A ferromagnet with one antiferromagnetic bond on a graph of seven sites and eleven bonds

For spins ½, Dᵢⱼ = 1/4 − Sᵢ·Sⱼ projects a pair on its singlet. Up to which K is the polarized state, of energy 0, a ground state?
  (a) H = D₁₂ + D₁₃ + D₂₄ + D₂₅ + D₃₅ + D₃₆ + D₄₅ + D₅₆ + D₅₇ + D₆₇ − K·D₃₇
  (b) H = 2D₁₂ + 2D₁₃ + 2D₂₄ + 3D₂₅ + 2D₃₅ + 2D₃₆ + 2D₃₇ + 3D₄₅ + 3D₅₆ + 3D₅₇ − K·D₆₇
  (c) H = 4D₁₂ + 4D₁₃ + D₂₄ + 3D₃₅ + 3D₃₆ + 3D₃₇ + 3D₄₅ + D₅₆ + D₅₇ + 3D₆₇ − K·D₂₅
  (d) H = 2D₁₂ + 4D₁₃ + D₂₄ + D₂₅ + 2D₃₅ + 2D₃₆ + 2D₃₇ + D₄₅ + D₅₆ + D₅₇ − K·D₆₇

Bounds are rounded outwards (lower ones down, upper ones up).

(a) By the octopus inequality of Caputo, Liggett and Richthammer, a star of positive couplings obeys Σᵢ JᵢDₖᵢ ≥ Σ JᵢJⱼDᵢⱼ/ΣJ, summed over the pairs of its ends, just as a star of conductances equals a mesh. Remove sites 1, 4, 2, 5 and 6 in turn:
  D₁₂ + D₁₃ ≥ (1/2)D₂₃
  D₂₄ + D₄₅ ≥ (1/2)D₂₅, making (3/2)D₂₅
  (1/2)D₂₃ + (3/2)D₂₅ ≥ (3/8)D₃₅, making (11/8)D₃₅
  (11/8)D₃₅ + D₅₆ + D₅₇ ≥ (11/27)D₃₆ + (11/27)D₃₇ + (8/27)D₆₇, making (38/27)D₃₆ and (35/27)D₆₇
  (38/27)D₃₆ + (35/27)D₆₇ ≥ (1330/1971)D₃₇, making (79/73)D₃₇
So H ≥ (79/73 − K)D₃₇, whatever the number of flipped spins.

One flipped spin with amplitudes cᵢ has 2⟨ψ|Dᵢⱼ|ψ⟩ = (cᵢ − cⱼ)². Take the network's voltages, in reverse order: c₃ = 73, c₇ = 0,
  c₆ = (38c₃ + 35c₇)/73 = 38
  c₅ = (11c₃ + 8c₆ + 8c₇)/27 = 41
  c₂ = (3c₅ + c₃)/4 = 49
  c₄ = (c₂ + c₅)/2 = 45
  c₁ = (c₂ + c₃)/2 = 61
Then 2⟨ψ|H|ψ⟩ = 12² + 12² + 4² + 8² + 32² + 35² + 4² + 3² + 41² + 38² − 73²K = 5767 − 5329K. The threshold is exactly K = 79/73 ≈ 1.0822.

Subtracting the mean of c leaves this unchanged, and makes the squared norm 16601 − 307²/7 = 21958/7. At K = 2, then, the ground-state energy is at least 79/73 − 2 = −67/73 ≥ −0.9179 and at most (5767 − 10658)/(2·(21958/7)) ≤ −0.7796. Numerically (uncertified) it is −0.841.

(b) Remove sites 1, 4, 2, 3 and 5 in turn:
  2D₁₂ + 2D₁₃ ≥ D₂₃
  2D₂₄ + 3D₄₅ ≥ (6/5)D₂₅, making (21/5)D₂₅
  D₂₃ + (21/5)D₂₅ ≥ (21/26)D₃₅, making (73/26)D₃₅
  (73/26)D₃₅ + 2D₃₆ + 2D₃₇ ≥ (146/177)D₅₆ + (146/177)D₅₇ + (104/177)D₆₇, making (677/177)D₅₆ and (677/177)D₅₇
  (677/177)D₅₆ + (677/177)D₅₇ ≥ (677/354)D₆₇, making (5/2)D₆₇
So H ≥ (5/2 − K)D₆₇.

The voltages are c₆ = 2, c₇ = 0,
  c₅ = (c₆ + c₇)/2 = 1
  c₃ = (73c₅ + 52c₆ + 52c₇)/177 = 1
  c₂ = (21c₅ + 5c₃)/26 = 1
  c₄ = (2c₂ + 3c₅)/5 = 1
  c₁ = (c₂ + c₃)/2 = 1
Then 2⟨ψ|H|ψ⟩ = 2·1² + 2·1² + 3·1² + 3·1² − 2²K = 10 − 4K. The threshold is exactly K = 5/2 = 2.5.

The squared norm becomes 9 − 7²/7 = 2. At K = 3, then, the ground-state energy is at least 5/2 − 3 = −1/2 = −0.5 and at most (10 − 12)/(2·2) = −1/2 = −0.5. Numerically it is −0.500.

(c) Remove sites 1, 4, 6, 7 and 3 in turn:
  4D₁₂ + 4D₁₃ ≥ 2D₂₃
  D₂₄ + 3D₄₅ ≥ (3/4)D₂₅
  3D₃₆ + D₅₆ + 3D₆₇ ≥ (3/7)D₃₅ + (9/7)D₃₇ + (3/7)D₅₇, making (24/7)D₃₅, (30/7)D₃₇ and (10/7)D₅₇
  (30/7)D₃₇ + (10/7)D₅₇ ≥ (15/14)D₃₅, making (9/2)D₃₅
  2D₂₃ + (9/2)D₃₅ ≥ (18/13)D₂₅, making (111/52)D₂₅
So H ≥ (111/52 − K)D₂₅.

The voltages are c₂ = 52, c₅ = 0,
  c₃ = (9c₅ + 4c₂)/13 = 16
  c₇ = (3c₃ + c₅)/4 = 12
  c₆ = (3c₃ + c₅ + 3c₇)/7 = 12
  c₄ = (c₂ + 3c₅)/4 = 13
  c₁ = (c₂ + c₃)/2 = 34
Then 2⟨ψ|H|ψ⟩ = 4·18² + 4·18² + 39² + 3·16² + 3·4² + 3·4² + 3·13² + 12² + 12² − 52²K = 5772 − 2704K. The threshold is exactly K = 111/52 ≈ 2.1346.

The squared norm becomes 4573 − 139²/7 = 12690/7. At K = 3, then, the ground-state energy is at least 111/52 − 3 = −45/52 ≥ −0.8654 and at most (5772 − 8112)/(2·(12690/7)) = −91/141 ≤ −0.6453. Numerically it is −0.677.

(d) Remove sites 1, 4, 2, 3 and 5 in turn:
  2D₁₂ + 4D₁₃ ≥ (4/3)D₂₃
  D₂₄ + D₄₅ ≥ (1/2)D₂₅, making (3/2)D₂₅
  (4/3)D₂₃ + (3/2)D₂₅ ≥ (12/17)D₃₅, making (46/17)D₃₅
  (46/17)D₃₅ + 2D₃₆ + 2D₃₇ ≥ (46/57)D₅₆ + (46/57)D₅₇ + (34/57)D₆₇, making (103/57)D₅₆ and (103/57)D₅₇
  (103/57)D₅₆ + (103/57)D₅₇ ≥ (103/114)D₆₇, making (3/2)D₆₇
So H ≥ (3/2 − K)D₆₇.

The voltages are c₆ = 2, c₇ = 0,
  c₅ = (c₆ + c₇)/2 = 1
  c₃ = (23c₅ + 17c₆ + 17c₇)/57 = 1
  c₂ = (9c₅ + 8c₃)/17 = 1
  c₄ = (c₂ + c₅)/2 = 1
  c₁ = (c₂ + 2c₃)/3 = 1
Then 2⟨ψ|H|ψ⟩ = 2·1² + 2·1² + 1² + 1² − 2²K = 6 − 4K. The threshold is exactly K = 3/2 = 1.5.

The squared norm becomes 9 − 7²/7 = 2. At K = 2, then, the ground-state energy is at least 3/2 − 2 = −1/2 = −0.5 and at most (6 − 8)/(2·2) = −1/2 = −0.5. Numerically it is −0.500.